Bounds on the lowest ²B₂ and ⁴B₂ levels of Li₂H₂⁵⁺ (triangle with a long tail, R = 1.25 bohr)

Three electrons move in the continuum around fixed nuclei: Li(1), Li(2) and H(1) form an equilateral triangle of side R, and H(2) is a distance 2R beyond H(1), on the line from the triangle's centre, where R = 1.25. In atomic units Ĥ = h₁ + h₂ + h₃ + 1/r₁₂ + 1/r₁₃ + 1/r₂₃, with h = −∇²/2 − 3/r_Li(1) − 3/r_Li(2) − 1/r_H(1) − 1/r_H(2). Energies omit the nuclear repulsion, 2·3/1.25 + 9/1.25 + 1/2.5 + 2·3/3.637 ≈ 14.050. The point group is C2v, with Li(1) at (0, 0.63, −0.58), Li(2) at (0, −0.63, −0.58), H(1) at (0, 0, 0.50) and H(2) at (0, 0, 3.00). In each of the sectors ²B₂ (transforming like y) and ⁴B₂, the levels are E₀ ≤ E₁ ≤ …, with each multiplet counted once. Enclose E₀.

Bounds are rounded outwards (lower ones and ρ down, upper ones up). Percentage gaps come from the printed numbers.

The simplest bound unites the centres. With the hydrogen-like g_A = −∇²/2 − 8/r_A, h = (3/8)g_Li(1) + (3/8)g_Li(2) + (1/8)g_H(1) + (1/8)g_H(2), so dropping the repulsion and filling each g's shells gives at least −72 for doublets (1s² 2s) and −48 for quartets (1s 2s 2p). The states of h below −1.53 are counted by the eigenvalues above 1 of its Birman–Schwinger kernel. Expanding that in 2024 Sturmians, with a bound on the rest, shows that eigenvalue number 29 is at most 0.97, so there are only 28: 12×a₁ + 7×b₂ + 6×b₁ + 3×a₂. Gaussian orbitals |i⟩ approximate those, and b₁ + 3×a₁ + 2×b₂ + a₂ more allow for correlation. Bounds on their residuals prove h ≥ Σ eᵢ|i⟩⟨i| − 1.53(1 − P), where P projects on all 35. These are the main ones used below, with their radius about the centre of charge, their mean inverse distance from each kind of centre (which shows where they sit) and their e:

orbital | √⟨r²⟩ | ⟨1/r_Li(1)⟩ | ⟨1/r_H(1)⟩ | ⟨1/r_H(2)⟩ | e
1a₁ | 0.922 | 1.88 | 0.88 | 0.28 | −8.521
1b₂ | 1.02 | 2.04 | 0.79 | 0.28 | −7.361
2a₁ | 1.05 | 0.92 | 1.55 | 0.35 | −4.803
1b₁ | 1.30 | 0.91 | 0.76 | 0.28 | −4.236
3a₁ | 1.8 | 0.81 | 0.61 | 0.28 | −3.536
4a₁ | 1.5 | 1.00 | 0.71 | 0.27 | −3.500
2b₂ | 1.6 | 0.76 | 0.78 | 0.34 | −3.190
1a₂ | 1.7 | 0.75 | 0.60 | 0.27 | −2.916
3b₂ | 2.1 | 0.74 | 0.51 | 0.23 | −2.876
5a₁ | 2.1 | 0.56 | 0.67 | 0.57 | −2.839

Without repulsion a configuration has its bare energy, the sum of its e. Bazley's projection restores part of the repulsion: by Cauchy–Schwarz, 1/r₁₂ is at least the operator that is (Q r₁₂ Q)⁻¹ on a set Q of orbital pairs and 0 elsewhere. One use of it is to split Ĥ into pairs, as half the sum of hᵢ + hⱼ + 2/rᵢⱼ. Each term is then above −14.280 (³B₂) as a triplet and −14.799 (¹A₁) as a singlet. That gives (3/4)(−14.280 − 14.799) ≥ −21.810 for doublets, which have on average 3/2 pairs of each kind, and (3/2)(−14.280) ≥ −21.420 for quartets, whose three pairs are all triplets. With the three projected repulsions kept together, a state with an electron outside P is only known to lie above the other two electrons' bound plus that electron's −1.53. That is a ceiling on the bounds, at −15.836 − 1.53 = −17.366 for doublets and −15.071 − 1.53 = −16.601 for quartets. With all pairs in Q, the sectors with the lowest bounds are:

sector | lowest configuration | bare | configurations | E₀ ≥
²B₂ | (1a₁)² 1b₂ | −8.521 − 8.521 − 7.361 = −24.403 | 3690 | −21.118
²A₁ | 1a₁ (1b₂)² | −8.521 − 7.361 − 7.361 = −23.243 | 3814 | −20.011
²B₁ | (1a₁)² 1b₁ | −8.521 − 8.521 − 4.236 = −21.278 | 3446 | −18.504
²A₂ | 1a₁ 1b₂ 1b₁ | −8.521 − 7.361 − 4.236 = −20.118 | 3330 | −17.689
⁴B₂ | 1a₁ 1b₂ 2a₁ | −8.521 − 7.361 − 4.803 = −20.685 | 1692 | −18.361
⁴A₂ | 1a₁ 1b₂ 1b₁ | −8.521 − 7.361 − 4.236 = −20.118 | 1597 | −17.773
⁴A₁ | 1a₁ 1b₂ 2b₂ | −8.521 − 7.361 − 3.190 = −19.072 | 1652 | −17.094
⁴B₁ | 1a₁ 1b₂ 1a₂ | −8.521 − 7.361 − 2.916 = −18.798 | 1604 | −16.780

The next bare energies in ²B₂ are 1a₁ 1b₂ 2a₁ at −20.685, (1a₁)² 2b₂ at −20.232 and (1a₁)² 3b₂ at −19.918. The next bare energies in ⁴B₂ are 1a₁ 1b₂ 3a₁ at −19.418, 1a₁ 1b₂ 4a₁ at −19.382 and 1a₁ 1b₂ 5a₁ at −18.721. With Q limited to pairs of the lowest orbitals (74 s in all), the ceiling and the first two levels' bounds are:

orbitals | ²B₂ ceiling | E₀ ≥ | E₁ ≥ | ⁴B₂ ceiling | E₀ ≥ | E₁ ≥
2 | −17.464 | −21.404 | −19.935 | −16.661 | −19.935 | −18.668
3 | −17.458 | −21.393 | −19.119 | −16.661 | −18.668 | −18.632
4 | −17.454 | −21.389 | −19.115 | −16.661 | −18.668 | −18.632
6 | −17.431 | −21.323 | −19.092 | −16.638 | −18.483 | −17.948
9 | −17.427 | −21.294 | −18.359 | −16.633 | −18.451 | −17.943
13 | −17.422 | −21.287 | −18.341 | −16.632 | −18.438 | −17.447
28 | −17.412 | −21.256 | −18.310 | −16.625 | −18.412 | −17.420
31 | −17.392 | −21.207 | −18.275 | −16.610 | −18.387 | −17.397
35 | −17.366 | −21.118 | −18.247 | −16.601 | −18.361 | −17.367

For a normalized ψ of K symmetrized correlated Gaussians, λ = ⟨Ĥ⟩ is an upper bound and r = (Ĥ − λ)ψ is the residual. If λ < ρ ≤ E₁, then (Ĥ − E₀)(Ĥ − ρ) ≥ 0, which gives Temple's E₀ ≥ λ − ‖r‖²/(ρ − λ). Even with half its kinetic energy, h is certified to stay above −14.3. So with T the electrons' kinetic energy and any s > 0, Ĥ + c ≥ (T + s)/2 for c = 42.9 + s/2. Dividing the product by Ĥ + c discounts the residual's short wavelengths, and gives the weighted bound E₀ ≥ λ − μ(ρ + c)/(ρ − λ) for a certified μ ≥ 2⟨r|(T + s)⁻¹|r⟩. Both norms are rounded up far enough to cover the rounding of λ.

²B₂ has ρ = −18.247, s = 10 and c = 47.9:

K | λ | ‖r‖² | μ | Temple's bound | weighted bound | seconds
2 | −20.356 | 55.3 | 0.763 | −46.6 | −31.084 | 0.3
4 | −20.718 | 47.1 | 0.349 | −39.8 | −24.907 | 0.6
8 | −20.846 | 26.5 | 0.118 | −31.1 | −22.193 | 1.3
16 | −20.898 | 19.5 | 0.0471 | −28.26 | −21.425 | 3.3
32 | −20.919 | 12.5 | 0.0167 | −25.60 | −21.105 | 9.4
64 | −20.9255 | 6.44 | 0.00445 | −23.33 | −20.9748 | 34
128 | −20.9270 | 3.07 | 0.000913 | −22.08 | −20.9372 | 130

In the last row ρ − λ = 2.6800, so the weighted bound subtracts 0.000913·29.653/2.6800 ≤ 0.0102.

⁴B₂ has ρ = −17.367, s = 10 and c = 47.9:

K | λ | ‖r‖² | μ | Temple's bound | weighted bound | seconds
2 | −17.882 | 48.6 | 0.496 | −112.3 | −47.289 | 0.3
4 | −18.058 | 31.7 | 0.244 | −64.0 | −28.840 | 0.6
8 | −18.197 | 22.9 | 0.125 | −45.8 | −22.796 | 1.5
16 | −18.265 | 15.7 | 0.0539 | −35.8 | −20.098 | 3.5
32 | −18.287 | 10.2 | 0.0169 | −29.4 | −18.848 | 11
64 | −18.294 | 5.52 | 0.00512 | −24.25 | −18.463 | 37
128 | −18.2966 | 2.73 | 0.00123 | −21.24 | −18.3370 | 140

In the last row ρ − λ = 0.9296, so the weighted bound subtracts 0.00123·30.533/0.9296 ≤ 0.0404.

Here are the lower bounds together. In brackets is each one's gap to the best upper bound, relative to the ionization energy (the ion's ground energy, from a separate trial function, less this level's upper bound: −15.769 + 20.927 = 5.158 for ²B₂) and the mean electron repulsion (2.264 for ⁴B₂).

method | ²B₂ | ⁴B₂
united centres | −72 (990%) | −48 (1312%)
bare | −24.403 (67%) | −20.685 (105%)
pairs | −21.810 (17%) | −21.420 (138%)
Bazley, 35 orbitals | −21.118 (3.7%) | −18.361 (2.8%)
Temple | −22.08 (22%) | −21.24 (130%)
weighted | −20.9372 (0.20%) | −18.3370 (1.8%)
E₀ ∈ | [−20.9372, −20.9270] | [−18.3370, −18.2966]

⁴B₂ − ²B₂ is in [2.5900, 2.6406], and the first row whose bound on ⁴B₂ proves that order is "bare". Adding at least 14.049 for the centres puts ²B₂ above −6.889, at least 4.833 above separated ground-state Li⁺ + Li²⁺ + H⁺ + H⁺ (at most −(3 − 5/16)² − 9/2 ≤ −11.722, by a screened 1s² trial function). Adding at least 14.049 for the centres puts ⁴B₂ above −4.288, at least 5.212 above separated ground-state Li²⁺ + Li²⁺ + H + H⁺ (−9/2 − 9/2 − 1/2 = −9.5). The lowest doublet is ²B₂, as the same methods give ²A₁ ≥ −20.011, ²B₁ ≥ −18.504 and ²A₂ ≥ −17.689. The lowest quartet is ⁴B₂, as the same methods give ⁴A₂ ≥ −17.773, ⁴A₁ ≥ −17.094 and ⁴B₁ ≥ −16.780. The last trial functions have these means, which are not bounds (Σ runs over the electrons or their pairs, and equivalent centres are averaged):

state | kinetic energy | r₁₂ | Σ1/rᵢⱼ | Σ1/r_Li(1) | Σ1/r_H(1) | Σ1/r_H(2)
²B₂ | 12.191 | 1.19 | 3.268 | 5.499 | 2.554 | 0.838
⁴B₂ | 11.682 | 1.51 | 2.264 | 4.695 | 3.138 | 0.934